The 4sσ level of C⁵⁺ beside an antiproton at R = 4 bohr

An electron in ℝ³ has H = −½Δ − 6/r_A + 1/r_B in atomic units, with A and B fixed 4 apart. In ξ = (r_A+r_B)/4 and η = (r_B−r_A)/4, 4sσ has axial angular momentum m = 0, 3 nodes in ξ and no node in η. We enclose the 4sσ eigenvalue E.

Bounds are rounded outwards (lower ones down, upper ones up). Gaps and percentages come from the printed numbers, unless stated otherwise.

At R = 0 the level is the 4s state of charge 5, at −25/32. At large R, 4sσ becomes A's n = 4 parabolic state with n₁ = 3, n₂ = 0, at −9/8.

With E = −(1/8)p², 2r_Ar_B(H−E) splits into
X = −∂(ξ²−1)∂ + p²(ξ²−1) − 20ξ on ξ > 1 and Y = −∂(1−η²)∂ + p²(1−η²) − 28η on |η| < 1.
Let α be X's fourth eigenvalue, and β Y's lowest. Both grow with p, and they cancel at the p of 4sσ. So any p and λ with α ≥ λ ≥ −β prove E ≥ −(1/8)p², and the reverse inequalities prove the reverse.

For a lower bound take p = 2.82 and λ = 19.5, and put ν = 20/2p = 500/141 and x = 5.64(ξ−1). Expand in Laguerre functions, f = e^(−x/2) Σ cₖLₖ(x). X is the diagonal 11.28(k+1/2) − ν(ν−1) − 20, plus D†D with D = x d/dx + x/2 − 359/141. D†D is a sum of squares that link neighbouring k. Dropping the squares that reach k ≥ 5 can only lower X − 19.5. It leaves a diagonal tail ≥ 13.5 and this form, exact in the proof and rounded here:
−42.89c₀² − 31.61c₁² − 20.33c₂² − 9.049c₃² + 2.231c₄² + (2.546c₀ + c₁)² + (1.546c₁ + 2c₂)² + (0.5461c₂ + 3c₃)² + (−0.4539c₃ + 4c₄)².
Gaussian elimination, here and below on the exact form, gives the pivots −36.4 (c₀), −28.0 (c₁), −15.7 (c₂), 0.328 (c₃), 8.19 (c₄). Each negative one counts an eigenvalue under λ, and with 3 negative pivots, α ≥ 19.5.

On series Σ (2l+1)uₗPₗ(η) of Legendre polynomials, Y + 19.5 has the form Σ [(2l+1)(l²+l−8.5)uₗ² + 28(l+1)(uₗ−uₗ₊₁)² + 7.9524(l+1)(l+2)(uₗ−uₗ₊₂)²/(2l+3)]. Dropping the squares that reach l ≥ 6 leaves a tail ≥ 33.5 and this symmetric 6×6 band matrix:
l | diagonal | to l+1 | to l+2 | pivot
0 | 24.80 | −28 | −5.302 | 24.8
1 | 74.04 | −56 | −9.543 | 42.4
2 | 146.4 | −84 | −13.63 | 54.8
3 | 247.7 | −112 | −17.67 | 70.4
4 | 369.1 | −140 | – | 101
5 | 394.2 | – | – | 90.3
With no negative pivot, β ≥ −19.5 and E ≥ −(1/8)(2.82)² ≥ −0.995.

For an upper bound keep every square, but set the coefficients with k ≥ 5 or l ≥ 6 to zero, which can only raise α and β. At p = 2.8, λ = 19.3 and ν = 25/7, X − 19.3 gives
−42.88c₀² − 31.68c₁² − 20.48c₂² − 9.284c₃² + 1.916c₄² + (2.571c₀ + c₁)² + (1.571c₁ + 2c₂)² + (0.5714c₂ + 3c₃)² + (−0.4286c₃ + 4c₄)² + (−1.429c₄)²,
with pivots −36.3 (c₀), −28.0 (c₁), −15.8 (c₂), 0.0859 (c₃), −14.2 (c₄), so α < 19.3. Y + 19.3 gives Σ [(2l+1)(l²+l−8.7)uₗ² + 28(l+1)(uₗ−uₗ₊₁)² + 7.84(l+1)(l+2)(uₗ−uₗ₊₂)²/(2l+3)], which is about −13 at (u₀, u₁, u₂, u₃, u₄, u₅) = (27, 21, 13, 7, 3, 1). So β < −19.3 and E < −0.980.

Keeping N Laguerre and L Legendre terms, and tuning p, gives these bounds on E. The spreads are the distances between the two bounds on α, and on β, at the true p.
N | L | α spread | β spread | lower | upper | gap/(−E) | time
0 | 0 | – | – | −1.76 | none | – | 10 ms
5 | 2 | 0.02 | 16 | −1.25 | −0.76 | 50% | 10 ms
5 | 4 | 0.02 | 3 | −1.07 | −0.96 | 11% | 9 ms
5 | 6 | 0.02 | 0.1 | −0.9871 | −0.9827 | 0.45% | 7 ms
6 | 8 | 0.002 | 0.001 | −0.983615 | −0.983532 | 0.0084% | 8 ms
8 | 10 | 2×10⁻⁵ | 3×10⁻⁶ | −0.98356018 | −0.98355956 | 6.3×10⁻⁵% | 7 ms
10 | 12 | 3×10⁻⁷ | 4×10⁻⁹ | −0.9835598058 | −0.9835597973 | 8.6×10⁻⁷% | 8 ms
The first row, with no squares, solves 14p + 10/p − 100/p² = 48. With long cuts but one whole group of squares omitted, the bound is −1.31 without D†D (33% too low), −1.13 without 28(1−η) (15% too low) and −1.041 without p²(1−η²) (5.8% too low).

Uncertified, the eigenfunctions of X and Y for 4sσ have ⟨ξ⟩ = 2.001, ⟨ξ²⟩ = 4.766, ⟨η⟩ = 0.889 and ⟨η²⟩ = 0.801. So ⟨1/r_A⟩ = (1/2)(2.001 + 0.889)/(4.766 − 0.801) = 0.364, ⟨1/r_B⟩ = (1/2)(2.001 − 0.889)/(4.766 − 0.801) = 0.140. Their unrounded values give ⟨−½Δ⟩ = 1.06 and, by the virial theorem, dE/dR = −0.020.

Going through the united atom's n = 4 shell, cuts that reach a gap of 0.01% before rounding give:
level | ξ, η nodes | p | N | L | E
4sσ | 3, 0 | 2.8 | 6 | 8 | [−0.98362, −0.98353]
4pσ | 2, 1 | 2.8 | 4 | 10 | [−0.94715, −0.94706]
4pπ | 2, 0 | 2.8 | 5 | 8 | [−0.96765, −0.96761]
4dσ | 1, 2 | 2.6 | 4 | 11 | [−0.87627, −0.87625]
4dπ | 1, 1 | 2.7 | 4 | 9 | [−0.91900, −0.91895]
4dδ | 1, 0 | 2.8 | 4 | 8 | [−0.94678, −0.94676]
4fσ | 0, 3 | 2.4 | 4 | 11 | [−0.69660, −0.69656]
4fπ | 0, 2 | 2.6 | 3 | 10 | [−0.82104, −0.82099]
4fδ | 0, 1 | 2.7 | 3 | 9 | [−0.88300, −0.88298]
4fφ | 0, 0 | 2.7 | 2 | 7 | [−0.92012, −0.92002]
This proves 4sσ < 4pπ < 4pσ < 4dδ < 4fφ < 4dπ < 4fδ < 4dσ < 4fπ < 4fσ.